Is there a gap in a qutrit chain with the moves 02 ↔ 10 ↔ 22 and 11 ↔ 12?

Each site of an infinite chain has the states |0⟩, |1⟩, |2⟩, and H = Σhᵢ, where hᵢ acts on 2 consecutive sites as P₁ + P₂ + (1/2)P₃, with orthogonal projectors on
P₁: |02⟩ − |10⟩ + |22⟩
P₂: |11⟩ − 3|12⟩
P₃: |01⟩
Bound Δ, the infimum of the positive spectrum over all finite defects and domain walls between zero-energy states.

All bounds are rounded outwards (lower ones down, upper ones up).

Up to period 3, the repeating pattern on which no term acts is 0.

Upper bounds. H maps a finite defect in such patterns only to other shapes and positions of it, and any positive level among these is at least Δ (z is the Bloch phase per step, tried at ±1). A search of hundreds of defects for low levels gave this example:
- …000 10222 000… reaches more than 1000 shapes. Keeping 3, 10, 40, 200, 1000 of them, always adding the narrowest neighbour (widths up to 5, 5, 5, 6, 7), and minimizing ⟨H²⟩/⟨H⟩, which ignores zero modes, gives Δ ≤ 1.39, 0.139, 0.0760, 0.0460, 0.0328, the last at z = −1.

On 3 sites, h₁+h₂ splits the strings on which it acts into connected classes:
001 (and 1 more with this spectrum): 1/2
the 13 strings connected to 002: eigenvalues 0 (×4), 0.180, 0.311, 0.645, 0.888, …
011 012: [[6,−3], [−3,14]]/10, eigenvalues 1/2, 3/2
020 100 220: [[1,−1,1], [−1,1,−1], [1,−1,1]]/3, eigenvalues 0 (×2), 1
021 101 221: [[2,−2,2], [−2,5,−2], [2,−2,2]]/6, characteristic polynomial x(6x² − 9x + 2), eigenvalues 0, (9 − √33)/12, (9 + √33)/12
211 212: [[1,−3], [−3,9]]/10, eigenvalues 0, 1

Lower bounds. Let εₘ be the least nonzero level of m consecutive terms with open ends. Terms more than 1 apart commute, so their products are ≥ 0, and ‖h‖ ≤ 1. Squaring the block and adding its translates, as Knabe did, then gives Δ ≥ (mεₘ − 1)/(m − 1), which no length below makes positive. A semidefinite program also looks for a γ for which H² − γH splits into positive m-term pieces and positive distant products, so Δ ≥ γ.
m | largest matrix | εₘ ≥ | in the class of | unknowns in the program | γ | seconds
2 | 13 | 0.1801 | 002 | 3 | fails (≈ −0.42) | 0.02
3 | 61 | 0.0621 | 0002 | 55 | fails (≈ −0.12) | 0.05
4 | 223 | 0.0184 | 00002 | 1356 | fails (≈ −0.028) | 2

So Δ ≤ 0.0328, and none of these lower bounds is positive.